Choosing N-representability conditions beyond P, Q and G: 10 electrons in 8 orbitals of the anion F[CH-]Cl with its F–C bond stretched to 2.70 Å

The anion CHClF⁻ (SMILES F[CH-]Cl), with its F–C bond stretched from 1.44 to 2.70 Å. Bond lengths in Å: C–Cl 1.87; C–H 1.13. We keep 10 electrons in 8 localized RHF/6-31G* orbitals, and freeze the other 24. Filled in the mean field: 1 = σ(C–H), 2 = σ(C–Cl), 3 = p′(F), 4 = sp(C), 5 = p(F). Empty: 6 = p(C), 7 = σ*(C–Cl), 8 = σ*(C–H).

H = Σ h_pq E_pq + ½ Σ (pq|rs)(E_pq E_rs − δ_qr E_ps), where E_pq = a_p†a_q + b_p†b_q, and a and b annihilate up and down electrons. Our bounds are for this finite model, defined by these rounded integrals, with h_pq = h_qp, (pq|rs) = (qp|rs) = (rs|pq) and all others zero. Repulsion integrals under 12 were replaced by their mean field. All energies are in millihartree.
h11 = −3564, h22 = −3283, h33 = −3554, h44 = −3403, h55 = −3546, h66 = −3348, h77 = −2928, h88 = −2707, h12 = −133, h13 = 9, h14 = −170, h15 = −3, h16 = −53, h17 = −31, h18 = −400, h23 = 3, h24 = −163, h25 = 1, h27 = −465, h28 = −57, h34 = 25, h36 = −77, h45 = 4, h46 = −116, h47 = −34, h48 = −18, h67 = −13, h68 = −17, h78 = −13
(11|11) = 704, (11|22) = 361, (11|33) = 197, (11|44) = 420, (11|55) = 178, (11|66) = 471, (11|77) = 426, (11|88) = 633, (22|22) = 596, (22|33) = 181, (22|44) = 375, (22|55) = 166, (22|66) = 394, (22|77) = 502, (22|88) = 354, (33|33) = 782, (33|44) = 216, (33|55) = 742, (33|66) = 264, (33|77) = 193, (33|88) = 193, (44|44) = 664, (44|55) = 194, (44|66) = 535, (44|77) = 476, (44|88) = 441, (55|55) = 867, (55|66) = 237, (55|77) = 175, (55|88) = 176, (66|66) = 565, (66|77) = 470, (66|88) = 462, (77|77) = 528, (77|88) = 423, (88|88) = 622
(12|12) = 13, (14|14) = 15, (16|16) = 36, (17|17) = 25, (18|18) = 158, (24|24) = 20, (26|26) = 13, (27|27) = 126, (35|35) = 40, (36|36) = 48, (46|46) = 82, (47|47) = 58, (48|48) = 37, (67|67) = 27, (68|68) = 27, (78|78) = 24
(11|14) = 20, (11|27) = 103, (11|28) = 28, (11|36) = −57, (11|47) = −23, (11|48) = 52, (22|12) = 26, (22|17) = 29, (22|18) = 67, (22|24) = 31, (22|27) = −23, (22|36) = −44, (22|47) = 55, (22|48) = −13, (22|78) = 20, (33|16) = 14, (33|18) = 17, (33|27) = 23, (33|36) = 133, (33|46) = 31, (44|17) = −22, (44|18) = 112, (44|27) = 124, (44|36) = −66, (44|47) = −15, (44|48) = −41, (44|78) = −37, (55|16) = 12, (55|18) = 12, (55|27) = 17, (55|36) = 131, (55|46) = 27, (66|14) = 22, (66|18) = 114, (66|24) = 16, (66|27) = 113, (66|36) = −60, (66|46) = 14, (77|12) = 17, (77|17) = 13, (77|18) = 102, (77|24) = 23, (77|27) = 63, (77|36) = −56, (77|47) = 29, (88|27) = 103, (88|28) = 23, (88|36) = −55, (88|47) = −13, (88|48) = 36
(12|17) = 16, (12|18) = 12, (12|78) = 14, (14|18) = 20, (14|47) = −16, (14|48) = 17, (16|46) = 30, (16|68) = 27, (17|28) = 12, (17|47) = 17, (17|78) = 22, (18|27) = 43, (18|36) = −18, (18|48) = −14, (24|27) = 14, (24|47) = 30, (24|48) = −13, (26|46) = 12, (26|67) = 16, (27|36) = −18, (28|78) = 13, (34|46) = −17, (46|67) = 15, (46|68) = 22, (47|48) = −23

How cheaply can we bound the energy E of the lowest singlet to within 1? The variational 2-RDM (two-electron reduced density matrix) lower bound, or bootstrap, is a semidefinite program. Its unknowns are the one- and two-body moments (expectation values), and it minimizes ⟨H⟩ under conditions that the true state meets. The moments that it finds, the minimizer, need not be those of any state. They can be taken real, and averaged over spin rotations. We start with the sum rules ⟨N⟩ = 10, ⟨E_pq N⟩ = 10⟨E_pq⟩ and ⟨S²⟩ = 0, and with ⟨O†O⟩ ≥ 0 for every O that removes two electrons (the P condition), adds two (Q) or moves one (G). At each step we try further conditions, going on to larger ones, up to a limit, if none gains much. We shortlist them by their results, and from that list keep the cheapest that meets the target, or else the cheapest that gains at least nine tenths as much as the best.

For orbital 1, say, α1 = a1†a1, β1 = b1†b1, α1′ = 1 − α1, n1 = E11, m1 = 2 − n1, S1 is its spin, and s1 and d1 project on single and double occupation. A configuration lists the number of electrons in each orbital. The upper bound comes from a trial state, here the lowest singlet eigenvector, at −19198.47. Its main configurations, with their weights rounded down, are 22222000 94.1%, 22202200 1.8%, 20222020 0.90%, 02222002 0.88%, 22122100 0.53%, 22022200 0.30%. Numbers are computed in floating point unless they are called proved. Proved bounds are rounded outwards. Unproved energies and gains can be off by 1 in their last digit, as we round them so that they add up. Working uses the printed numbers, an expectation value given without working uses the unrounded moments, and a 0 may be a small number rounded.

Step 1. P, Q and G give −19208.20, which leaves a gap of 9.73. We show a few of the moments, rounded, in units of 10⁻⁴. We mostly pick ones that differ a lot from the trial state's, or that a test below depends on.
moment | meaning | trial state | minimizer
n6 | electrons in p(C) | 567 | 822
m1m4 | holes in σ(C–H) times holes in sp(C) | 30 | 320
m1n6 | holes in σ(C–H) times electrons in p(C) | 57 | 283
m1n8 | holes in σ(C–H) times electrons in σ*(C–H) | 421 | 626
E41² | a pair from σ(C–H) to sp(C) | 119 | 197
E72² | a pair from σ(C–Cl) to σ*(C–Cl) | −1915 | −2200
E81² | a pair from σ(C–H) to σ*(C–H) | −1912 | −2282
Against the trial state, the minimizer changes the terms of H that move no electrons by +16.9. Among the others, it saves most on moving a pair from σ(C–H) to σ*(C–H) (−5.8), then a pair from σ(C–Cl) to σ*(C–Cl) (−3.6), then two electrons from σ(C–H) and sp(C) to p(C) (−1.8).
With K = n6 + n7 + n8 electrons excited, ⟨K(K − 1)⟩/⟨K⟩ would be 1 for double excitations alone. It is 1.02 in the trial state and 1.84 in the minimizer, whose excitations come in larger bunches.

Erdahl's T1 condition is ⟨O†O + OO†⟩ ≥ 0 for any sum O of products of three annihilators. The three-body terms cancel. T2 is like T1, but for products of a creator followed by two annihilators. The negative eigenvalues of the whole T1 matrix, over spin orbitals, add up to −2341 in those units, with most weight on products of the orbitals 168 (9%), 247 (8%), 148 (6%) and 467 (6%). Those of T2 add up to −11377, led by 4†18 (4%), 4†27 (3%), 6†18 (3%) and 6†27 (2%).

To find the numbered tests, we scan thousands of simple inequalities at the minimizer, and pick a few that it breaks, favouring short ones with a large estimated gain. For contrast, we sometimes add one that it meets.

(1) This tests the amplitude for moving a pair from σ(C–H) to sp(C) with the T1 operators u = a1b1a8 and v = a4b4a8, writing (u,v) for ⟨u†v + vu†⟩.
(u,u) = ⟨α1β1α8 + α1′β1′α8′⟩ = ⟨α8 + α1′β1′ − α1′α8 − β1′α8⟩ = 167 + 152 − 161 − 152 = 6
(v,v) = ⟨α4β4α8 + α4′β4′α8′⟩ = ⟨α8 + α4′β4′ − α4′α8 − β4′α8⟩ = 167 + 277 − 77 − 77 = 290
(u,v) = ⟨a4†b4†b1a1⟩ = 98
For O = 4u − v, (O,O) = 16(6) + 290 − 8(98) = −398, which is impossible. The trial state gives 133.

(2) X = α6 + α8 − α1′ takes integer values, so X(X − 1) ≥ 0.
⟨½X(X − 1)⟩ = ⟨α1′ − α1′α6 − α1′α8 + α6α8⟩ = 164 − 68 − 161 + 52 = −13, which is impossible. The trial state gives 4. Mixing in 13/17 ≈ 76% of the trial state would repair it, so alone it can close at most that much of the gap.

Braces limit O to some orbitals. Three sets in braces give the orbitals for each of O's three factors. Doublet or quartet limits O to that spin. We can ask that a few orbitals have a positive reduced density matrix, with only the electron numbers and spins that the other orbitals can complete. Its higher moments are new unknowns, shared with any other condition on those orbitals.
A condition's cost is its number of Lagrange multipliers: one for an equation or inequality, and r(r + 1)/2 for each spin block with r rows, which makes 6304 for P, Q and G. Its least eigenvalue is that of its matrix at the current minimizer, in the moments' units, with a row for each distinct product of operators. Its gain is the rise in the bound when we add it and solve again. A density matrix has a row for each allowed state. Higher moments are chosen to make the least eigenvalue as large as possible, even where kept conditions share them.
To search for good orbitals for a type of condition, we estimate the gains of many choices, solve with up to three of the most promising, and list the best. Other candidates may just take the orbitals of a numbered test. In all we solve with 11 conditions, and list 8.
condition | cost | least eigenvalue | gain
(2) alone | 1 | – | 0.05
(1) with any coefficients | 3 | −24 | 0.44
T1 on {8}{1,4}{1,4} | 11 | −24 | 0.44
quartet T2 on {1,3,4,7,8}†{1,8}{7,8} | 120 | −26 | 0.70
T1 on {1,8}{4,8}{1,4,7} | 130 | −36 | 0.97
T1 on {1,4,7,8} | 220 | −39 | 1.04
T2 on {1,4,7}†{1,4}{1,8} | 276 | −54 | 1.68
density matrices of {1,4,8}, {2,4,7} and {4,7,8} | 315 | −4.8 | 3.18
We keep the density matrices of {1,4,8}, {2,4,7} and {4,7,8}, and the gap falls to 6.55.

Step 2.
moment | meaning | trial state | minimizer
d8 | σ*(C–H) doubly occupied | 109 | 137
n6 | electrons in p(C) | 567 | 765
n7n8 | electrons in σ*(C–Cl) times electrons in σ*(C–H) | 33 | 243
S7·S8 | spin correlation of σ*(C–Cl) and σ*(C–H) | −14 | −23
E81² | a pair from σ(C–H) to σ*(C–H) | −1912 | −2091
⟨K(K − 1)⟩/⟨K⟩ is 1.60, against 1.02 in the trial state.

The negative eigenvalues of T1 add up to −1621, led by 467 (8%), 168 (7%), 148 (7%) and 128 (6%). Those of T2 add up to −7756, led by 6†18 (3%), 4†27 (2%), 7†18 (2%) and 4†18 (2%).

(3) Let T = S5 + S7 + S8, the spin of p(F), σ*(C–Cl) and σ*(C–H), and X = s7 − s5 − s8. If just 7 is singly occupied, X = 1 and a spin is left over, so T² ≥ ¾. Otherwise X ≤ 0. So T² ≥ ¾X.
⟨T² − ¾X⟩ = ⟨(3/2) s5 + (3/2) s8 + 2 S5·S7 + 2 S5·S8 + 2 S7·S8⟩ = (3/2)(0) + (3/2)(37) + 2(0) + 2(0) + 2(−23) = 9.5, so it holds. The trial state gives 28.9.

(4) The spin of σ*(C–H) can't pair fully with σ(C–H) and σ*(C–Cl) at once. They have spin j ≤ 1, and its product with a spin ½ is at least −(j + 1)/2. So S8·(S1 + S7) ≥ −s8.
⟨s8 + S1·S8 + S7·S8⟩ = 37 + (−22) + (−23) = −8, which is impossible. The trial state gives 8.5.

T2′ extends T2 by letting each of its two squares add its own single annihilators, on any of the same orbitals, to O.
We solve with 18 conditions, and list 11.
condition | cost | least eigenvalue | gain
(3) alone | 1 | – | 0.00
quartet T2 on {1,7,8} | 45 | −9.2 | 0.21
density matrix of {1,7,8} | 105 | −1.6 | 0.43
T2 on {1,4,7}†{1,4}{1,8} | 276 | −26 | 0.61
density matrices of {1,4,7}, {1,7,8} and {2,7,8} | 315 | −2.7 | 0.72
T2 on {1,7,8}†{1,2}{7,8} | 378 | −20 | 0.34
T1 on {1,2,4}{1,4,7}{1,4,7,8} | 551 | −33 | 1.11
T1 on {1,2,4,7,8} | 875 | −36 | 1.52
density matrix of {1,4,7,8} | 902 | −1.2 | 1.98
T2′ on {1,4,7}†{7,8}{1,2,4} | 1252 | −32 | 0.90
T1 on {1,2,4}{4,6,8}{1,6,7,8} | 1396 | −47 | 1.61
We keep the density matrix of {1,4,7,8}, and the gap falls to 4.57.

Step 3.
moment | meaning | trial state | minimizer
m2n7 | holes in σ(C–Cl) times electrons in σ*(C–Cl) | 424 | 518
m2n8 | holes in σ(C–Cl) times electrons in σ*(C–H) | 23 | 122
n6n7 | electrons in p(C) times electrons in σ*(C–Cl) | 32 | 204
n6n8 | electrons in p(C) times electrons in σ*(C–H) | 25 | 198
E81² | a pair from σ(C–H) to σ*(C–H) | −1912 | −2046
⟨K(K − 1)⟩/⟨K⟩ is 1.55, against 1.02 in the trial state.

The negative eigenvalues of T1 add up to −1158, led by 278 (10%), 168 (7%), 148 (7%) and 247 (7%). Those of T2 add up to −5915, led by 6†27 (3%), 6†18 (3%), 1†27 (2%) and 4†27 (2%).

(5) This tests the amplitude for moving two electrons from σ(C–H) and σ*(C–Cl) to σ(C–Cl) and σ*(C–H) with the T1 operators u = a2a7b8, v = a1a7b8, w = a1a7b7 and x = a2a8b8.
(u,u) = ⟨α2α7β8 + α2′α7′β8′⟩ = ⟨α2′ − α2′α7 − α2′β8 + α7β8⟩ = 144 − 137 − 34 + 26 = −1, which is already impossible
(v,v) = ⟨α1α7β8 + α1′α7′β8′⟩ = ⟨α1′ − α1′α7 − α1′β8 + α7β8⟩ = 145 − 23 − 119 + 26 = 29
(w,w) = ⟨α1α7β7 + α1′α7′β7′⟩ = ⟨α1′ − α1′α7 − α1′β7 + α7β7⟩ = 145 − 23 − 23 + 160 = 259
(x,x) = ⟨α2α8β8 + α2′α8′β8′⟩ = ⟨α2′ − α2′α8 − α2′β8 + α8β8⟩ = 144 − 27 − 34 + 130 = 213
(u,v) = ⟨−a2†a1 + a2†a1α7 + a2†a1β8⟩ = −28 + 12 + 7 = −9
(u,w) = ⟨a2†b8†b7a1⟩ = −38
(u,x) = ⟨−a8†a7α2′ + a8†a7β8⟩ = −(−2) + (−10) = −8
(v,w) = ⟨−b8†b7α1′ + b8†b7α7⟩ = −(−3) + (−13) = −10
(v,x) = ⟨a2†a8†a7a1⟩ = −64
(w,x) = 0
For O = 5u + 3v + w + x, (O,O) = 25(−1) + 9(29) + 259 + 213 + 30(−9) + 10(−38) + 10(−8) + 6(−10) + 6(−64) + 2(0) = −466, which is impossible. The trial state gives 219. So alone it can close at most 466/685 ≈ 68% of the gap.

We solve with 11 conditions, and list 7.
condition | cost | least eigenvalue | gain
(5) alone | 1 | – | 0.11
(5) with any coefficients | 10 | −14 | 0.11
density matrices of {1,2,7}, {2,6,8} and {2,7,8} | 315 | −1.8 | 0.31
T2 on {1,2,4}†{1,2}{7,8} | 378 | −19 | 0.29
T1 on {1,2}{1,7,8}{1,4,7,8} | 396 | −25 | 0.55
T1 on {1,2,4,7,8} | 875 | −28 | 0.91
quartet T2 on {1,2,4,7,8} | 1275 | −30 | 1.47
We keep quartet T2 on {1,2,4,7,8}, and the gap falls to 3.10.

Step 4.
moment | meaning | trial state | minimizer
n6 | electrons in p(C) | 567 | 697
n6n7 | electrons in p(C) times electrons in σ*(C–Cl) | 32 | 215
n6n8 | electrons in p(C) times electrons in σ*(C–H) | 25 | 166
E63 | an electron from p′(F) to p(C) | −946 | −1157
E81² | a pair from σ(C–H) to σ*(C–H) | −1912 | −1975
Against the trial state, the minimizer changes the terms of H that move no electrons by +8.7. Among the others, it saves most on moving an electron from p′(F) to p(C) (−1.2), then a pair from σ(C–H) to σ*(C–H) (−1.0), then two electrons from σ(C–H) and σ(C–Cl) to σ*(C–Cl) and σ*(C–H) (−0.8).
⟨K(K − 1)⟩/⟨K⟩ is 1.50, against 1.02 in the trial state.

The negative eigenvalues of T1 add up to −1150, led by 467 (8%), 148 (6%), 466 (6%) and 138 (6%). Those of T2 add up to −5199, led by 6†27 (3%), 6†18 (3%), 4†46 (2%) and 4†36 (2%).

We solve with 19 conditions, and list 11.
condition | cost | least eigenvalue | gain
density matrices of {1,6,8}, {2,6,7}, {3,4,6} and {6,7,8} | 420 | −1.8 | 0.28
T1 on {1,2,4,7,8} | 875 | −5.2 | 0.09
T1 on {1,4,6,7,8} | 875 | −25 | 0.18
density matrix of {1,3,4,6} | 902 | −0.65 | 0.34
quartet T2 on {3,4,6,7,8}†{1,6,7,8}{2,6,7,8} | 1275 | −37 | 0.24
T1 on {1,2,4}{6,7,8}{1,4,6,7} | 1347 | −28 | 0.35
T2 on {2,6,7}†{1,8}{1,3,4,6,8} | 1407 | −35 | 0.10
T1 on {1,3,4,6,7,8} | 2695 | −41 | 0.60
T2 on {6,7}†{3,6,7,8}{1,2,3,4,6} | 3223 | −32 | 0.19
T1 on {1,2,3,4,6,7,8} | 6958 | −52 | 1.20
quartet T2 on {1,2,3,4,6,8}†{1,3,4,6,7,8}{2,3,4,6,7,8} | 8001 | −38 | 1.19
The last addition has cut the gain of T1 on {1,2,4,7,8} from 0.91 to 0.09. We keep T1 on {1,2,3,4,6,7,8}, and the gap falls to 1.90.

Step 5.
moment | meaning | trial state | minimizer
m1n6 | holes in σ(C–H) times electrons in p(C) | 57 | 152
n6n7 | electrons in p(C) times electrons in σ*(C–Cl) | 32 | 140
n6n8 | electrons in p(C) times electrons in σ*(C–H) | 25 | 111
E63 | an electron from p′(F) to p(C) | −946 | −1092
E71E82 | electrons from σ(C–H) to σ*(C–Cl) and from σ(C–Cl) to σ*(C–H) | −4 | −98
⟨K(K − 1)⟩/⟨K⟩ is 1.34, against 1.02 in the trial state.

The negative eigenvalues of T1 add up to −2, led by 588 (16%), 278 (15%), 577 (14%) and 566 (5%). Those of T2 add up to −928, led by 4†36 (3%), 4†34 (3%), 6†36 (3%) and 3†36 (3%).

We solve with 9 conditions, and list 7.
condition | cost | least eigenvalue | gain
T1 on {1,2,4,5,6,7,8} | 6958 | −0.19 | 0.00
quartet T2 on {1,3,4,6,7,8}†{1,2,3,4,7}{2,3,4,6,7,8} | 7260 | −10 | 0.27
T2 on {2,3,4,6,7}†{2,3,6,7}{2,3,4,6,7} | 8535 | −8.9 | 0.04
quartet T2 on {1,2,3,4,6,7,8} | 10878 | −12 | 0.45
all of T1 | 15792 | −0.36 | 0.00
T2′ on {2,3,4,6}†{1,4,6,7,8}{1,2,3,4,6,7} | 21385 | −19 | 0.30
quartet T2 | 25200 | −12 | 0.46
We keep quartet T2 on {1,2,3,4,6,7,8}, and the gap falls to 1.45.

In one more step we solve with 4 conditions, but the one that we would keep narrows the gap by under 1%. We stop without it.

These five additions cost 20328, and fall short of the target. Leaving out each addition in turn would lose 0.00, 0.28, 0.00, 0.20 and 0.45. For comparison, P, Q and G would leave 3.64 with all of T1 at a cost of 15792, or 0.17 with all of T2′ at a cost of 164856.

For the conditions that we kept, the Lagrange multipliers write H as a constant plus terms with nonnegative expectation values (a sum-of-squares certificate, too long to print). Rounding them and the trial state, checking in exact arithmetic and rounding the result outwards proves −19199.92 ≤ E ≤ −19198.46.
Evaluating the certificate in the trial state shows where the remaining gap is, rounded so as to add up: 0.03 in P, 0.21 in Q, 0.34 in G, 0.04 in the density matrices of {1,4,8}, {2,4,7} and {4,7,8}, 0.18 in the density matrix of {1,4,7,8}, 0.27 in T1 on {1,2,3,4,6,7,8} and 0.38 in quartet T2 on {1,2,3,4,6,7,8}. The other condition has under 0.01.